Be₂He⁹⁺ as an isosceles triangle with an apex of 75°, lowest π state: a two-sided bound from Temple's inequality, with the next level bounded by Sturmians

An electron moves around these fixed nuclei, with positions (x, y, z) in bohr:
  1: charge 2 at (−0.74, 0, 0)
  2: charge 4 at (0.05, 0.61, 0)
  3: charge 4 at (0.05, −0.61, 0)
E is the lowest level that is odd in z. In atomic units, without the constant repulsion between the nuclei, H = −∇²/2 + V, where V is the sum over the nuclei of −(charge)/(distance from the nucleus). The lowest such state is χ = z times a positive function, as it has no nodes beyond those that its symmetry forces. Since ∇²χ = 0, ∇²(χf) = χΔf, where Δf = ∇²f + 2∇χ·∇f/χ.
A variational calculation with many Gaussians gives E ≈ −7.087 (computed). It guides the search, but the proof does not rely on it. The task is to bound E from both sides, without a basis set. Proved bounds are rounded outwards at each step, and the window comes from the printed bounds.

Let E₁ be the next level among states that are odd in z and even in y, as the lowest one is. On these states (H − E)(H − E₁) ≥ 0, as no level lies between. For a trial state with mean ⟨H⟩ < E₁ and variance σ² = ⟨H²⟩ − ⟨H⟩², that gives
  ⟨H⟩ − σ²/(E₁ − ⟨H⟩) ≤ E ≤ ⟨H⟩ (Temple's inequality).
E₁ may be replaced by a proved lower bound that is still above ⟨H⟩, but not by a variational estimate, which is too high. So first bound E₁ from below.

Let T = (k² − ∇²)/2. By the Birman–Schwinger principle, H has as many levels below −k²/2 as −kT⁻¹V has eigenvalues above k. For one nucleus of charge Z, that operator's eigenvalues are Z/n, and its eigenfunctions are the Sturmians of shell n, which are hydrogen-like orbitals that all have the exponent k. Keep the shells n ≤ N on each nucleus, and raise its other eigenvalues to Z/(N + 1). In the inner product ⟨f|T|g⟩, that gives
  −kT⁻¹V ≤ C + F,
where the number C is the sum of Z/(N + 1) over the nuclei, and F is the sum of Z(1/n − 1/(N + 1)) times the projection on each shell that is kept. F has finite rank, so its eigenvalues are those of a small matrix of the Sturmians' overlaps. These are polynomials times exponentials, such as (1 + kR) exp(−kR) for two 1s Sturmians a distance R apart. If C plus F's second largest eigenvalue on these states is at most k, then E₁ ≥ −k²/2. Each step tries one more shell on each group of nuclei, up to N = 3, and keeps the best if it gains enough. Here are the smallest such k, rounded up, as shells are added, where N is listed for the groups of nuclei {1} and {2, 3}:
  N | size of the matrix | C | k | F's two largest eigenvalues | −k²/2, rounded down
  2, 2 | 2 | 3.333 | 3.62 | 0.816, 0.280 | −6.6
  3, 2 | 4 | 3.167 | 3.59 | 0.918, 0.421 | −6.5
  2, 3 | 5 | 2.667 | 3.23 | 1.373, 0.559 | −5.3 (kept)
  3, 3 | 7 | 2.500 | 3.15 | 1.525, 0.643 | −5.0 (kept)
At k = 3.15, the condition was verified in interval arithmetic, which proves E₁ ≥ −5.

Terms that are alike share a coefficient, and are written as sums:
  Σ is over all the nuclei
  Σ_A is over nucleus 1
  Σ_B is over nuclei 2 and 3
  Σ_K is over the pairs (1, 2) and (1, 3), 1.0 apart
  Σ_L is over the pair (2, 3), 1.2 apart
  Σ_T is over the triple (1, 2, 3)
Inside a sum, a, b and d are the electron's distances from the first, second and third nucleus. So |∇a| = 1 and Δa = 4/a, and c = ∇a·∇b is the cosine of the angle between the directions to the two nuclei. Also r² = x² + y² + z².

Now take ψ = χP, with P a combination of Slater-like functions, so that Hψ = χ(VP − ΔP/2). The variance is the mean square of Hψ/ψ − ⟨H⟩, the deviation of the local energy. The tables of regions show where that is large, but do not steer the search. Each round scans a fixed list of functions, with exponents and constants sized from the variational calculation, skipping any that are nearly combinations of those in use. Of the candidates that do not raise ⟨H⟩ too far, it keeps the one that gives the least σ². The others shown are sampled afterwards, favouring a low σ² or ⟨H⟩ but leaving out near-ties with the one kept. These rounds are only computed, and the last state is then treated rigorously.

Using the computed E, draw an exponent at random near 0.9√(−2E), and round it. Start with equal orbitals on all the nuclei, P = Σ(exp(−3.6a)).
Then ⟨H⟩ ≈ −6.45 and σ² ≈ 9.8. Temple's correction is about 9.8/1.5 ≈ 6.5.

Round 1. The variance comes from these regions:
  region | probability | share of σ² | mean deviation there
  within 0.3 of nucleus 1 | 2% | 39% | 13
  within 0.3 of nucleus 2 or 3 | 3% | 24% | 7
  in between | 80% | 34% | −0.3
  over 1 from every nucleus | 15% | 3% | −1.3
Some of the candidates have these Laplacians:
  f = Σ_A(a² exp(−6a)), Δf = Σ_A((10 − 48a + 36a²) exp(−6a)).
  f = y² exp(−3.6√(0.5 + r²))/(0.5 + r²), Δf = (2/(0.5 + r²) − 32.4y²/((0.5 + r²)√(0.5 + r²)) − 18y²/(0.5 + r²)² + 12.96r²y²/(0.5 + r²)² + 18r²y²/((0.5 + r²)²√(0.5 + r²)) + 8r²y²/(0.5 + r²)³) exp(−3.6√(0.5 + r²)).
  f = exp(−3.6√(0.5 + r²)), Δf = (12.96r²/(0.5 + r²) + 3.6r²/((0.5 + r²)√(0.5 + r²)) − 18/√(0.5 + r²)) exp(−3.6√(0.5 + r²)).
  f = Σ_K((a − b) exp(−3.6a)), Δf = Σ_K((4/a − 14.4(a − b)/a − 4/b + 7.2(c − 1) + 12.96(a − b)) exp(−3.6a)).
  f = Σ_L((a + b) exp(−1.8a − 1.8b)), Δf = Σ_L((4/a − 7.2(a + b)/a + 4/b − 7.2(a + b)/b − 7.2(1 + c) + 6.48(1 + c)(a + b)) exp(−1.8a − 1.8b)).
With the coefficients that minimize σ² for each of the 90 candidates, the results include:
  function | its coefficient | ⟨H⟩ | σ²
  Σ_A(a² exp(−6a)) | 16 | −6.241 | 5.62
  y² exp(−3.6√(0.5 + r²))/(0.5 + r²) | 18 | −6.296 | 7.53
  exp(−3.6√(0.5 + r²)) | 15 | −7.031 | 0.685
  Σ_T((a + b + d) exp(−1.2a − 1.2b − 1.2d)) | 7.4 | −6.943 | 0.677
  Σ_K((a − b) exp(−3.6a)) | 0.41 | −6.723 | 5.01
  Σ_L((a + b) exp(−1.8a − 1.8b)) | 9.4 | −6.980 | 0.540
Keep Σ_L((a + b) exp(−1.8a − 1.8b)). Rounded, P = Σ(exp(−3.6a)) + 9 Σ_L((a + b) exp(−1.8a − 1.8b)).
Then ⟨H⟩ ≈ −6.98 and σ² ≈ 0.54. Temple's correction is about 0.54/2.0 ≈ 0.27.

Round 2. The variance comes from these regions:
  region | probability | share of σ² | mean deviation there
  within 0.3 of nucleus 1 | under 0.5% | 11% | 3.1
  within 0.3 of nucleus 2 or 3 | 1% | 4% | −1.0
  in between | 67% | 63% | −0.3
  over 1 from every nucleus | 32% | 22% | 0.5
Some of the candidates have these Laplacians:
  f = Σ_L(exp(−1.8a − 1.8b)), Δf = Σ_L((−7.2/a − 7.2/b + 6.48(1 + c)) exp(−1.8a − 1.8b)).
  f = Σ_B(a exp(−6a)), Δf = Σ_B((4/a − 36 + 36a) exp(−6a)).
  f = Σ_K((a − b)² exp(−1.8a − 1.8b)), Δf = Σ_K((8(a − b)/a − 7.2(a − b)²/a − 8(a − b)/b − 7.2(a − b)²/b + 4(1 − c) + 6.48(1 + c)(a − b)²) exp(−1.8a − 1.8b)).
  f = Σ_K(a² exp(−3.6b)), Δf = Σ_K((10 − 14.4a²/b + 12.96a² − 14.4ac) exp(−3.6b)).
With the coefficients that minimize σ² for each of the 89 candidates, the results include:
  function | its coefficient | ⟨H⟩ | σ²
  Σ_L(exp(−1.8a − 1.8b)) | 12 | −7.033 | 0.255
  Σ_B(a exp(−6a)) | 2.8 | −6.992 | 0.490
  Σ_K((a − b)² exp(−1.8a − 1.8b)) | −2.2 | −7.053 | 0.220
  Σ_K(a² exp(−3.6b)) | −0.29 | −7.004 | 0.502
  Σ_T(exp(−1.2a − 1.2b − 1.2d)) | 13 | −7.054 | 0.259
Keep Σ_K((a − b)² exp(−1.8a − 1.8b)). Rounded, P = Σ(exp(−3.6a)) + 2.3 Σ_L((a + b) exp(−1.8a − 1.8b)) − 2.2 Σ_K((a − b)² exp(−1.8a − 1.8b)).
Then ⟨H⟩ ≈ −7.05 and σ² ≈ 0.22. Temple's correction is about 0.22/2.1 ≈ 0.10.

Round 3. The variance comes from these regions:
  region | probability | share of σ² | mean deviation there
  within 0.3 of nucleus 1 | under 0.5% | 3% | −0.7
  within 0.3 of nucleus 2 or 3 | 2% | 17% | 0.6
  in between | 70% | 59% | −0.15
  over 1 from every nucleus | 28% | 21% | 0.36
Some of the candidates have these Laplacians:
  f = Σ_A(a exp(−3.6a)), Δf = Σ_A((4/a − 21.6 + 12.96a) exp(−3.6a)).
  f = r² exp(−3.6√(0.5 + r²)), Δf = (10 + 12.96r⁴/(0.5 + r²) + 3.6r⁴/((0.5 + r²)√(0.5 + r²)) − 32.4r²/√(0.5 + r²)) exp(−3.6√(0.5 + r²)).
  f = Σ_K(exp(−3.6a − 1.8b)), Δf = Σ_K((−14.4/a − 7.2/b + 3.24(5 + 4c)) exp(−3.6a − 1.8b)).
  f = Σ_K(exp(−3.6b)/(2 + a)), Δf = Σ_K((−14.4/(b(2 + a)) + 12.96/(2 + a) − 4/(a(2 + a)²) + 7.2c/(2 + a)² + 2/(2 + a)³) exp(−3.6b)).
  f = Σ_L((a² − b²) exp(−10a) + (b² − a²) exp(−10b)), Δf = Σ_L((−80a + 40b²/a + 100a² − 100b² + 40bc) exp(−10a) + (40a²/b − 80b − 100a² + 40ac + 100b²) exp(−10b)).
With the coefficients that minimize σ² for each of the 88 candidates, the results include:
  function | its coefficient | ⟨H⟩ | σ²
  Σ_A(a exp(−3.6a)) | 0.19 | −7.055 | 0.212
  exp(−3.6√(0.5 + r²)) | 3.0 | −7.079 | 0.109
  Σ_L(exp(−1.8a − 1.8b)) | 3.0 | −7.068 | 0.0981
  r² exp(−3.6√(0.5 + r²)) | −2.3 | −7.069 | 0.114
  Σ_K(exp(−3.6a − 1.8b)) | 0.29 | −7.057 | 0.207
  Σ_K(exp(−3.6b)/(2 + a)) | −0.34 | −7.058 | 0.210
  Σ_L((a² − b²) exp(−10a) + (b² − a²) exp(−10b)) | 0.095 | −7.061 | 0.175
Keep Σ_L(exp(−1.8a − 1.8b)). Rounded, P = Σ(exp(−3.6a)) + 2 Σ_L((a + b) exp(−1.8a − 1.8b)) − 2 Σ_K((a − b)² exp(−1.8a − 1.8b)) + 3 Σ_L(exp(−1.8a − 1.8b)).
Then ⟨H⟩ ≈ −7.068 and σ² ≈ 0.10. Temple's correction is about 0.10/2.1 ≈ 0.048.

Round 4. The variance comes from these regions:
  region | probability | share of σ² | mean deviation there
  within 0.3 of nucleus 1 | under 0.5% | 7% | −0.4
  within 0.3 of nucleus 2 or 3 | 2% | 26% | 0.7
  in between | 73% | 48% | −0.08
  over 1 from every nucleus | 25% | 19% | 0.20
Some of the candidates have these Laplacians:
  f = Σ_K(b² exp(−3.6a)), Δf = Σ_K((10 − 14.4b²/a + 12.96b² − 14.4bc) exp(−3.6a)).
  f = Σ_K(a exp(−3.6b)), Δf = Σ_K((4/a − 14.4a/b + 12.96a − 7.2c) exp(−3.6b)).
  f = Σ_K(ab exp(−3a − 3b)), Δf = Σ_K((4a/b + 4b/a − 6a(3 + c) − 6b(3 + c) + 2c + 18ab(1 + c)) exp(−3a − 3b)).
  f = Σ_K((b² − a²) exp(−10b)), Δf = Σ_K((40a²/b − 80b − 100a² + 40ac + 100b²) exp(−10b)).
  f = Σ_K(exp(−5a − 5b)), Δf = Σ_K((−20/a − 20/b + 50 + 50c) exp(−5a − 5b)).
With the coefficients that minimize σ² for each of the 87 candidates, the results include:
  function | its coefficient | ⟨H⟩ | σ²
  Σ_K(b² exp(−3.6a)) | 0.044 | −7.0737 | 0.0913
  Σ_K(a exp(−3.6b)) | −0.16 | −7.0778 | 0.0694
  Σ_T((a + b + d) exp(−1.2a − 1.2b − 1.2d)) | 1.2 | −7.0821 | 0.0498
  Σ_K(ab exp(−3a − 3b)) | 7.2 | −7.0825 | 0.0384
  Σ_K((b² − a²) exp(−10b)) | 0.15 | −7.0747 | 0.0647
  Σ_K(exp(−5a − 5b)) | no gain (meaning under about 1%)
Keep Σ_K(ab exp(−3a − 3b)). Rounded, P = Σ(exp(−3.6a)) + 2 Σ_L((a + b) exp(−1.8a − 1.8b)) − 1.7 Σ_K((a − b)² exp(−1.8a − 1.8b)) + 3.6 Σ_L(exp(−1.8a − 1.8b)) + 7 Σ_K(ab exp(−3a − 3b)).
Then ⟨H⟩ ≈ −7.082 and σ² ≈ 0.039. Temple's correction is about 0.039/2.1 ≈ 0.019.

Round 5. The variance comes from these regions:
  region | probability | share of σ² | mean deviation there
  within 0.3 of nucleus 1 | under 0.5% | 14% | −0.6
  within 0.3 of nucleus 2 or 3 | 2% | 16% | within ±0.05
  in between | 75% | 46% | −0.01
  over 1 from every nucleus | 23% | 24% | 0.04
Some of the candidates have these Laplacians:
  f = Σ_A(exp(−6a)), Δf = Σ_A((36 − 24/a) exp(−6a)).
  f = Σ_K((a + b)² exp(−1.8a − 1.8b)), Δf = Σ_K((8(a + b)/a − 7.2(a + b)²/a + 8(a + b)/b − 7.2(a + b)²/b + 4(1 + c) − 14.4(1 + c)(a + b) + 6.48(1 + c)(a + b)²) exp(−1.8a − 1.8b)).
  f = x exp(−3.6√(2 + r²))/(2 + r²), Δf = (−25.2x/((2 + r²)√(2 + r²)) − 14x/(2 + r²)² + 12.96r²x/(2 + r²)² + 18r²x/((2 + r²)²√(2 + r²)) + 8r²x/(2 + r²)³) exp(−3.6√(2 + r²)).
With the coefficients that minimize σ² for each of the 86 candidates, the results include:
  function | its coefficient | ⟨H⟩ | σ²
  Σ_K((a − b) exp(−3.6a)) | no gain
  Σ_A(exp(−6a)) | 0.048 | −7.0827 | 0.0376
  Σ_K((a + b)² exp(−1.8a − 1.8b)) | 0.042 | −7.0838 | 0.0363
  x exp(−3.6√(2 + r²))/(2 + r²) | −42 | −7.0857 | 0.0251
  Σ_T(exp(−1.2a − 1.2b − 1.2d)) | 1.2 | −7.0835 | 0.0311
Keep x exp(−3.6√(2 + r²))/(2 + r²). Rounded, P = Σ(exp(−3.6a)) + 2.3 Σ_L((a + b) exp(−1.8a − 1.8b)) − 1.6 Σ_K((a − b)² exp(−1.8a − 1.8b)) + 4 Σ_L(exp(−1.8a − 1.8b)) + 6.2 Σ_K(ab exp(−3a − 3b)) − 40x exp(−3.6√(2 + r²))/(2 + r²).
Then ⟨H⟩ ≈ −7.086 and σ² ≈ 0.026. Temple's correction is about 0.026/2.1 ≈ 0.012.
One more round still finds a gain, but only five rounds were planned, so stop here.

For the last state kept, integration with interval arithmetic on boxes, with separate bounds at the nuclei and far away, gives −7.0866 ≤ ⟨H⟩ ≤ −7.0845 and σ² ≤ 0.0262. Temple's correction is at most 0.0262/2.08 ≤ 0.0126, which proves −7.0992 ≤ E ≤ −7.0845, a window of 0.015.